Free energy of the Ising antiferromagnet in a field on the square lattice

The infinite square lattice has a site at each integer (x,y). Bonds join sites that differ by (1,0) or (0,1). Each site has a spin + or −, and δᵢⱼ is 1 for equal spins and 0 otherwise, while uᵢ is 1 for + and 0 for −. The Boltzmann weight has a factor (1/2)^δᵢⱼ for each bond and 3^uᵢ for each site. Up to a shift of the energy's zero, that is H = −ΣJσᵢσⱼ − hΣσᵢ with βJ = −0.347 and βh = 0.549. Z sums these weights on a box of N sites with free boundaries. Bound p = lim (ln Z)/N, which is −βf per site.

Bounds are rounded outwards (lower ones down, upper ones up). Gaps and percentages come from the printed numbers.

Label sublattices by x + y mod 2, and give the states +, − independent probabilities (15/16, 1/16) on sublattice 0; (4/19, 15/19) on sublattice 1. By Gibbs–Bogoliubov, p is at least any state's entropy plus its mean log weight, here 0.37422 + (75/152) ln(1/2) + 0.57401 ln 3, so p ≥ 0.6628.

Order the sites by y, then x, and write the weight as a product of one factor W per site, which depends on that site and on a few earlier ones, its shield. Summing over the last site turns its W into a number R(shield), and so on backwards, so each site multiplies Z by between min R and max R. Moving a positive factor from some sites in one W to their translates in another leaves p unchanged, and can make R more even. Site 0 is the origin, and its shield is the first k of 1, 2, … = (−1,0), (0,−1), (1,−1), (2,−1), (3,−1), (−2,0), (4,−1), (−3,0), (5,−1), (−4,0), (6,−1), (−5,0).

With nothing moved, only the sites that interact with site 0 matter.
W = (1/2)^(δ₀₁ + δ₀₂) · 3^u₀, so R(++) = 3/4 + 1 = 7/4, R(+−) = R(−+) = 3/2 + 1/2 = 2, R(−−) = 3 + 1/4 = 13/4.
Hence 7/4 ≤ e^p ≤ 13/4, and 0.559 ≤ p ≤ 1.179.

At k = 2, move factors from 1 to 0 and 2 to 0.
W = (1/2)^(δ₀₁ + δ₀₂) · 3^u₀ · (9/11)^(2u₀ − u₁ − u₂), so R(++) = 3/4 + 121/81 = 727/324, R(+−) = R(−+) = 27/22 + 11/18 = 182/99, R(−−) = 243/121 + 1/4 = 1093/484.
Hence 182/99 ≤ e^p ≤ 1093/484, and 0.608 ≤ p ≤ 0.815.

At k = 3, move factors from 1,2 to 0,3; 2,3 to 1,0; 1 to 0; 2 to 0 and 3 to 0.
W = (1/2)^(δ₀₁ + δ₀₂) · 3^u₀ · (11/9)^(δ₀₃ − δ₁₂) · (23/24)^(δ₀₁ − δ₂₃) · (13/16)^(u₀ − u₁) · (25/31)^(u₀ − u₂) · (23/22)^(u₀ − u₃), so R(+++) = 0.750 + 1.246 = 1.996, R(++−) = 2.141, R(+−+) = 2.006, R(+−−) = 2.050, R(−++) = 2.147, R(−+−) = 2.000, R(−−+) = 1.9657 + 0.1875 ≈ 2.153, R(−−−) = 2.005.
Hence, rounding outwards, 1.996 ≤ e^p ≤ 2.154, and 0.691 ≤ p ≤ 0.768.

Next, arbitrary moved factors are optimized for each side separately, the lower one by a local search. The upper bound is then the Markov entropy decomposition, which replaces the entropy per site by that of a site given its shield. Gaps are relative to Δ = p − 0.5493, the gain over uniformly random states, which is 0.180 at the midpoint of the best bounds.
k | shield states | p ≥ | p ≤ | gap/Δ | time
2 | 4 | 0.655 | 0.811 | 87% | 0.07 s
3 | 8 | 0.693 | 0.751 | 32% | 0.07 s
4 | 16 | 0.717 | 0.741 | 13% | 0.08 s
5 | 32 | 0.718 | 0.740 | 12% | 0.09 s
6 | 64 | 0.7244 | 0.7339 | 5.3% | 0.1 s
8 | 256 | 0.7273 | 0.7313 | 2.2% | 0.2 s
10 | 1,024 | 0.7283 | 0.7302 | 1.1% | 0.8 s
12 | 4,096 | 0.72889 | 0.72974 | 0.47% | 20 s

Adding (1,−1) at k = 3 divides the gap by 2.7, while adding (3,−1) at k = 5 removes 8.3% of it. The table's lower bounds first beat the product state's at k = 3. The Bethe approximation, 0.7177, lies 6.2% of Δ below the best lower bound. At k = 8, the upper bound is 1.179 with nothing moved, 0.8110 with one-site factors, 0.7365 with pairs, 0.7315 with triples and 0.7313 with four-site factors, as with all factors.

The local distribution that attains the k = 12 upper bound has, uncertified, ⟨δᵢⱼ⟩ = 0.325 and ⟨uᵢ⟩ = 0.585, against 0.247 and 0.574 in the product state. With the weight 3^(uᵢ) changed to w^(uᵢ), w = 30/11 gives p ≤ 0.67435 and w = 33/10 gives p ≤ 0.78590. As p is convex in ln w, with slope ⟨uᵢ⟩, chords to p ≥ 0.72889 prove 0.572 ≤ ⟨uᵢ⟩ ≤ 0.599, averaged over sites.